The order of the low levels of two electrons on charges 3/2, 1/2 and 1/2 (equilateral triangle, R = 3 bohr)

Two electrons move in the continuum around fixed point charges: X(1), X(2) and X(3) form an equilateral triangle of side R, where R = 3. In atomic units Ĥ = h₁ + h₂ + 1/r₁₂, with h = −∇²/2 − (3/2)/r_X(1) − (1/2)/r_X(2) − (1/2)/r_X(3). Energies omit the Coulomb energy among the centres, (1/4)/3 + 2·(3/4)/3 ≈ 0.583. The point group is C2v, with X(1) at (0, 0, 1.04), X(2) at (0, 1.50, −1.56) and X(3) at (0, −1.50, −1.56). Levels are numbered 1¹A₁, 2¹A₁, … in each sector. How much of their order can be proved?

Bounds are rounded outwards (lower ones down, upper ones up). Gaps come from the printed numbers.

The states of h below −0.145 are counted by the eigenvalues above 1 of its Birman–Schwinger kernel. Expanding that in 1518 Sturmians, with a bound on the rest, shows that eigenvalue number 31 is at most 0.961, so there are only 30: 13×a₁ + 7×b₂ + 7×b₁ + 3×a₂. Gaussian orbitals |i⟩ approximate those, and 5×a₁ + 2×b₂ + 2×b₁ + a₂ more allow for correlation. Bounds on their residuals prove h ≥ Σ eᵢ|i⟩⟨i| − 0.145(1 − P), where P projects on all 40. These are the main ones used below, with their radius about the centre of charge, their mean inverse distance from each kind of centre (which shows where they sit) and their e:

orbital | √⟨r²⟩ | ⟨1/r_X(1)⟩ | ⟨1/r_X(2)⟩ | e
1a₁ | 1.50 | 1.49 | 0.34 | −1.4638
2a₁ | 2.54 | 0.45 | 0.55 | −0.7581
1b₂ | 2.91 | 0.40 | 0.44 | −0.6255
1b₁ | 3.06 | 0.42 | 0.30 | −0.5602
3a₁ | 4.0 | 0.42 | 0.22 | −0.4903
4a₁ | 4.5 | 0.30 | 0.30 | −0.3708

Without repulsion a configuration has its bare energy, the sum of its e. A state with an electron outside P is only known to lie above −1.4638 − 0.145 = −1.6088, a ceiling on every bound from these orbitals. Bazley's projection restores part of the repulsion: by Cauchy–Schwarz, 1/r₁₂ is at least the operator that is (Q r₁₂ Q)⁻¹ on a set Q of configurations and 0 elsewhere, so that replacement lowers every level. Here Q holds all 1600 products, and the true Ĥ in the same space gives upper bounds (23 s). Each gap is relative to the level's distance below the one-electron ion at −1.463.

level | leading configuration (uncertified) | its bare energy | lower | upper | gap
1¹A₁ | (1a₁)² 82% | −1.4638 − 1.4638 = −2.9276 | −2.193 | −2.152 | 6.0%
1³A₁ | 1a₁ 2a₁ 94% | −1.4638 − 0.7581 = −2.2219 | −1.893 | −1.887 | 1.4%
2¹A₁ | 1a₁ 2a₁ 72% | −1.4638 − 0.7581 = −2.2219 | −1.834 | −1.814 | 5.7%
1³B₂ | 1a₁ 1b₂ 88% | −1.4638 − 0.6255 = −2.0893 | −1.767 | −1.761 | 2.0%
1¹B₂ | 1a₁ 1b₂ 80% | −1.4638 − 0.6255 = −2.0893 | −1.751 | −1.743 | 2.9%
1³B₁ | 1a₁ 1b₁ 79% | −1.4638 − 0.5602 = −2.0240 | −1.704 | −1.699 | 2.1%
1¹B₁ | 1a₁ 1b₁ 67% | −1.4638 − 0.5602 = −2.0240 | −1.689 | −1.684 | 2.3%
2³A₁ | 1a₁ 3a₁ 76% | −1.4638 − 0.4903 = −1.9541 | −1.672 | −1.668 | 2.0%
3¹A₁ | 1a₁ 3a₁ 54% | −1.4638 − 0.4903 = −1.9541 | −1.656 | −1.650 | 3.2%
3³A₁ | 1a₁ 4a₁ 44% | −1.4638 − 0.3708 = −1.8346 | −1.628 | −1.622 | 3.8%

The same calculation puts every other level at −1.614 or above, so exactly 5·1 + 5·3 = 20 states lie lower, counting each level's spin and spatial degeneracy. The proved order is 1¹A₁ < 1³A₁ < 2¹A₁ < 1³B₂ < 1¹B₂ < 1³B₁ < 1¹B₁ < 2³A₁ < 3¹A₁ < 3³A₁.

Separate Temple–Lehmann bounds with correlated Gaussians narrow 1¹A₁ to [−2.15737426, −2.15736780], 1³A₁ to [−1.8884043, −1.8883889], 2¹A₁ to [−1.818386, −1.818291] and 1³B₂ to [−1.7631507, −1.7631144].

Where one configuration makes up at least half of both a triplet and a singlet of the same symmetry, the best of these enclosures test Hund's rule. The means are those of the pure configuration in each spin:

configuration | levels | ⟨r₁₂⟩ | ⟨1/r₁₂⟩ | singlet − triplet | lower level
1a₁ 2a₁ | 1³A₁, 2¹A₁ | 3.19, 2.96 | 0.361, 0.454 | [0.0700029, 0.0701133] | triplet
1a₁ 1b₂ | 1³B₂, 1¹B₂ | 3.21, 3.01 | 0.365, 0.422 | [0.0121144, 0.0201507] | triplet
1a₁ 1b₁ | 1³B₁, 1¹B₁ | 3.16, 2.94 | 0.376, 0.443 | [0.010, 0.020] | triplet
1a₁ 3a₁ | 2³A₁, 3¹A₁ | 3.58, 3.47 | 0.332, 0.403 | [0.012, 0.022] | triplet